Ising model on the AlB₂-type lattice, with J₁, J₂, J₃, J₃′ and h

The infinite AlB₂-type lattice consists of the integer points (x, y, z) with z even and x − y divisible by 3 (type A), or z odd and x − y not divisible by 3 (type B), with metric R² = 2x² + 2xy + 2y² + z². Each site has a spin σ = ±1, and H = Σ J σᵢσⱼ − Σ h σᵢ, counting each pair once, with couplings labelled by symmetry class.

class | R² | example | pairs per site
1 | 2 | (1,0,1) to (0,1,1), B–B | 1
2 | 3 | (0,0,0) to (1,0,1), A–B | 4
3 | 4 | (1,0,−1) to (1,0,1), B–B | 2/3
3′ | 4 | (0,0,0) to (0,0,2), A–A | 1/3

Bound the ground-state energy per site, E₀, for (J₁, J₂, J₃, J₃′, h) = (−5, 1, 3, −2, 8), (3, 1, 1, −1, 2), (10, 2, −3, 2, 2) and (4, −1, 1, 1, 1).

With spatial averages M = ⟨σ⟩ and C = ⟨σᵢσⱼ⟩, the energy per site is E = J₁C₁ + 4J₂C₂ + (2/3)J₃C₃ + (1/3)J₃′C₃′ − (1/3)hM_A − (2/3)hM_B. An inequality that holds in every state of a small cluster can be averaged over all the cluster's symmetry images. That makes it a linear constraint on these moments in any configuration, periodic or not. Below, a, b, c, … are the values on a cluster's sites, in order, and brackets give the classes of their pairs. Each step adds a constraint that the last optimum violates, and minimizes E again. The steps were picked from a wider search, with the final certificate known.

For (−5, 1, 3, −2, 8), E = −(8/3)M_A − (16/3)M_B − 5C₁ + 4C₂ + 2C₃ − (2/3)C₃′. Term by term, E ≥ −59/3 at the moments (M_A, M_B, C₁, C₂, C₃, C₃′) = (1, 1, 1, −1, −1, 1).
On the pair a (0,0,0), b (1,0,1) [types AB; in class 2], L₁ = ⟨(1−a)(1−b)⟩ = 1 − M_A − M_B + C₂ ≥ 0. It was −2 at the last optimum; now linear programming gives E ≥ −43/3 at (−1, 1, 1, −1, −1, 1).
On (1,0,−1), (1,0,1) [types BB; in class 3], L₂ = ⟨(1−a)(1−b)⟩ = 1 − 2M_B + C₃ ≥ 0. It was −2; now E ≥ −35/3 at (0, 0, 1, −1, −1, 1).
On the triangle a (1,0,−1), b (0,0,0), c (1,0,1) [types BAB; ab, bc in class 2; ac in 3], ⟨(a+b+c)²⟩ = 3 + 4C₂ + 2C₃ ≥ 1, as the sum is odd, so L₃ = 1 + 2C₂ + C₃ ≥ 0. It was −2; now E ≥ −31/3 at (1, 0, 1, 0, −1, 1).
The certificate is E + 31/3 = (8/3)L₁ + (4/3)L₂ + (2/3)L₃ + 5(1 − C₁) + (2/3)(1 − C₃′), in which no term is negative. From above, a search of periodic cells suggests σ = −1 on type A and σ = +1 on type B. Per cell 0 of 3, 12 of 12, 0 of 2 and 0 of 1 pairs are antiparallel, and the moments are (−1, 1, 1, −1, 1, 1), so E₀ = −31/3.
Relative to the ordering energy (a uniformly random configuration’s energy minus this one’s), 31/3, the gap went 90%, 39%, 13%, 0, and dropping one constraint reopens it to 52% (L₁), 26% (L₂) or 13% (L₃).

For (3, 1, 1, −1, 2), E = −(2/3)M_A − (4/3)M_B + 3C₁ + 4C₂ + (2/3)C₃ − (1/3)C₃′. With L₁ to L₃, E ≥ −22/3 at (−1, 1, −1, −1, 1, 1).
On (1,0,1), (0,1,1) [types BB; in class 1], L₄ = ⟨(1−a)(1−b)⟩ = 1 − 2M_B + C₁ ≥ 0. It was −2; now E ≥ −20/3 at (0, 0, −1, −1, 1, 1).
On (0,0,0), (1,0,1), (0,1,1) [types ABB; bc in 1; ab, ac in 2], (a+b+c)² ≥ 1 gives L₅ = 1 + C₁ + 2C₂ ≥ 0. It was −2; now E ≥ −14/3 at (1, 0, −1, 0, −1, 1).
The certificate is E + 14/3 = (2/3)L₁ + (2/3)L₃ + (1/3)L₄ + L₅ + (5/3)(1 + C₁) + (1/3)(1 − C₃′). Take σ = −1 only where 4x − 4y + 3z ≡ 1, 11 mod 12 (6-site cell). Per cell 6 of 6, 12 of 24, 4 of 4 and 0 of 2 pairs are antiparallel, which matches the optimum, so E₀ = −14/3.
Relative to the ordering energy, 14/3, the gap went 57%, 43%, 0, and dropping one constraint reopens it to 43% (L₅). Dropping just L₁, L₃ or L₄ costs nothing. For general couplings the multipliers are h/3 on L₁, 2J₃/3 on L₃, h/6 on L₄, (12J₂ − 4J₃ − h)/6 on L₅, (3J₁ − 6J₂ + 2J₃)/3 on (1 + C₁) and −J₃′/3 on (1 − C₃′). Varying J₃′ alone, the proof holds for J₃′ ≤ 0.

For (10, 2, −3, 2, 2), E = −(2/3)M_A − (4/3)M_B + 10C₁ + 8C₂ − 2C₃ + (2/3)C₃′. With L₁ to L₅, E ≥ −40/3 at (1, 0, −1, 0, 1, −1).
On (0,0,0), (0,0,2) [types AA; in class 3′], L₆ = ⟨(1−a)(1−b)⟩ = 1 − 2M_A + C₃′ ≥ 0. It was −2; now E ≥ −38/3 at (0, 0, −1, 0, 1, −1).
The certificate is E + 38/3 = (2/3)L₄ + 4L₅ + (1/3)L₆ + (16/3)(1 + C₁) + 2(1 − C₃) + (1/3)(1 + C₃′). Take σ = −1 only where 4x − 4y + 3z ≡ 0, 1, 7 mod 12 (6-site cell). Per cell 6 of 6, 12 of 24, 0 of 4 and 2 of 2 pairs are antiparallel, which matches the optimum, so E₀ = −38/3.
Relative to the ordering energy, 38/3, the gap went 5.3%, 0, and dropping one constraint reopens it to 11% (L₄), 63% (L₅) or 5.3% (L₆). The simpler choice of σ = −1 only where x − y ≡ 1 mod 3 (3-site cell) has moments (1, 0, −1, 0, 1, 1), so the certificate's nonzero term is 1 + C₃′ = 2, and it lies (1/3)·2 = 2/3 above the lower bound.

For (4, −1, 1, 1, 1), E = −(1/3)M_A − (2/3)M_B + 4C₁ − 4C₂ + (2/3)C₃ + (1/3)C₃′. With L₁ to L₆, E ≥ −9 at (0, 0, −1, 1, −1, −1).
On the sites of L₅, (b+c−a)² ≥ 1 gives L₇ = 1 + C₁ − 2C₂ ≥ 0. It was −2; now E ≥ −5 at (0, 0, −1, 0, −1, −1).
The certificate is E + 5 = (1/3)L₂ + (1/6)L₆ + 2L₇ + 2(1 + C₁) + (1/3)(1 + C₃) + (1/6)(1 + C₃′). Take σ = −1 only where 4x − 4y + 3z ≡ 0, 1, 11 mod 12 (6-site cell). Per cell 6 of 6, 12 of 24, 4 of 4 and 2 of 2 pairs are antiparallel, which matches the optimum, so E₀ = −5.
Relative to the ordering energy, 5, the gap went 80%, 0, and dropping one constraint reopens it to 6.7% (L₆) or 80% (L₇). Dropping just L₂ costs nothing. As M_A = −(1/2)L₆ + (1/2)(1 + C₃′), any configuration within ε of E₀ has −3ε ≤ M_A ≤ 3ε.

The searches whose results were kept took 0.7 s.